Building a superpotential for a sum of two powers in two dimensions, one function at a time

In the continuum in two dimensions, H = −∇² + V(r) (ħ = 1, mass ½), with V(r) = √r − 0.2/√r. Bound the lowest level E with m = 0 and with |m| = 2 by factorizing H. Errors are relative to the kinetic energy.

Bounds are rounded outwards (lower ones down, upper ones up). Errors come from the printed numbers, unless stated otherwise.

For m = 0 and any φ(r), let A = d/dr − 1/(2r) + φ. On reduced radial functions H = A†A + L, where L = V + φ′ + φ/r − φ², so E ≥ inf L (Barta), as A†A ≥ 0. If the solution of Au = 0 has a finite norm and energy, it gives the upper bound ⟨L⟩. Maximizing inf L is a convex problem. Of 29 candidate terms, each step adds the one that does best and can be rounded and proved in interval arithmetic, with near ties going to the shorter formula. A few of the others, picked by rank, are compared with it, using unrounded and uncertified optima. The tables give each step's bounds, L at a few radii, and the time to round and prove the lower bound. Errors are measured from the middle of the node count's interval.

1. Alone, r^(1/4) leaves an error of 45%. Using a constant instead would make it 1.9 times as large, and using 1/(5 + r) instead would make it 2.5 times as large. With φ = 0.5r^(1/4), L = 0.625/r^(3/4) − 0.2/√r + 0.75√r ≥ 1.174, tightest at r ≈ 0.99. Here u = √r exp(−0.4r^(5/4)).
2. Adding r e^(−0.2r) removes 90% of the error. That gain would be 93% as large with r/√(4 + r²), 6.4% with 1/(2 + r) and under 1% with 1/√r. With φ = 0.2r^(1/4) + 0.331r e^(−0.2r), L = 0.25/r^(3/4) − 0.2/√r + 0.96√r + 0.662e^(−0.2r) − 0.0662r e^(−0.2r) − 0.1324r^(5/4) e^(−0.2r) − 0.109561r²e^(−0.4r) ≥ 1.311, tightest at r ≈ 0.60 and 2.1. Here u = √r exp(−0.16r^(5/4) + 8.275e^(−0.2r) + 1.655r e^(−0.2r)).
3. Adding r e^(−r²) removes 52% of the error. That gain would be 96% as large with r e^(−2r), 10% with 1/(0.5 + r) and under 1% with 1/√r. With φ = 0.14r^(1/4) + 0.3814r e^(−0.2r) + 0.035r e^(−r²), L = 0.175/r^(3/4) − 0.2/√r + 0.9804√r + 0.7628e^(−0.2r) − 0.07628r e^(−0.2r) − 0.106792r^(5/4) e^(−0.2r) − 0.14546596r²e^(−0.4r) + 0.07e^(−r²) − 0.0098r^(5/4) e^(−r²) − 0.07r²e^(−r²) − 0.026698r²e^(−r(0.2 + r)) − 0.001225r²e^(−2r²) ≥ 1.3194, tightest at r ≈ 0.34, 1.2 and 2.4.

A validated node count gives 1.327007 < E < 1.327008, with a kinetic energy near 0.342.
step | lower | error | upper | error | L(0.1) | L(0.63) | L(1.4) | L(2.4) | L(4) | time
1 | 1.174 | 45% | 1.342 | 4.4% | 3.119 | 1.227 | 1.204 | 1.357 | 1.621 | 10 ms
2 | 1.311 | 4.7% | 1.32763 | 0.18% | 1.711 | 1.311 | 1.316 | 1.313 | 1.396 | 50 ms
3 | 1.3194 | 2.2% | 1.32746 | 0.13% | 1.4624 | 1.3243 | 1.3198 | 1.3196 | 1.3870 | 0.1 s

Refitting without one term multiplies the final unrounded error by ∞ (r^(1/4)), 12 (r e^(−0.2r)) and 2.1 (r e^(−r²)). At step 3 the dual optimum (uncertified), the lowest-energy distribution that these terms can't rule out, puts probabilities 0.175, 0.486 and 0.339 at r ≈ 0.321, 1.25 and 2.48. Its ⟨r⟩ ≈ 1.50 and ⟨V⟩ ≈ 0.985 compare with the true 1.51 and 0.985.

For |m| = 2, L = V + φ′ + 5φ/r − φ².

1. Alone, r^(1/4) leaves an error of 12%. Using a constant instead would make it 1.8 times as large, and using 1/r^(1/4) instead would make it 2.6 times as large. With φ = 0.5r^(1/4), L = 2.625/r^(3/4) − 0.2/√r + 0.75√r ≥ 2.321, tightest at r ≈ 3.6. Here u = r^(5/2) exp(−0.4r^(5/4)).
2. Adding r/(100 + r²) removes 92% of the error. That gain would be 99.8% as large with r/√(100 + r²). With φ = 0.19r^(1/4) + 13.02r/(100 + r²), L = 0.9975/r^(3/4) − 0.2/√r + 0.9639√r + 78.12/(100 + r²) − 4.9476r^(5/4)/(100 + r²) − 195.5604r²/(100 + r²)² ≥ 2.3794, tightest at r ≈ 2.3 and 4.5. Here u = r^(5/2) (100 + r²)^(−6.51) exp(−0.152r^(5/4)).
3. Adding r e^(−0.01r²) removes 63% of the error. That gain would be 62% as large with r/√(100 + r²). With φ = 0.2r^(1/4) + 25.6r/(100 + r²) − 0.12965r e^(−0.01r²), φ′ = 0.05/r^(3/4) − 25.6(10 + r)(r − 10)/(100 + r²)² + 0.002593(r² − 50)e^(−0.01r²) and L ≥ 2.3826, tightest at r ≈ 2.6 and 4.9.

A validated node count gives 2.3845127 < E < 2.3845128, with a kinetic energy near 0.519.
step | lower | error | upper | error | L(1) | L(2.6) | L(3.9) | L(5.4) | L(8) | time
1 | 2.321 | 12% | 2.3922 | 1.5% | 3.175 | 2.367 | 2.326 | 2.398 | 2.602 | 10 ms
2 | 2.3794 | 0.99% | 2.38490 | 0.075% | 2.4667 | 2.3801 | 2.3803 | 2.3831 | 2.4704 | 50 ms
3 | 2.3826 | 0.37% | 2.384535 | 0.0043% | 2.4925 | 2.3827 | 2.3833 | 2.3830 | 2.3926 | 0.1 s

At step 3 the dual optimum (uncertified), the lowest-energy distribution that these terms can't rule out, puts probabilities 0.439, 0.557 and 0.004 at r ≈ 2.56, 5.05 and 12.3. Its ⟨r⟩ ≈ 3.99 and ⟨V⟩ ≈ 1.86 compare with the true 3.99 and 1.87.

These factorizations alone put the excitation energy between 1.0551 and 1.0652.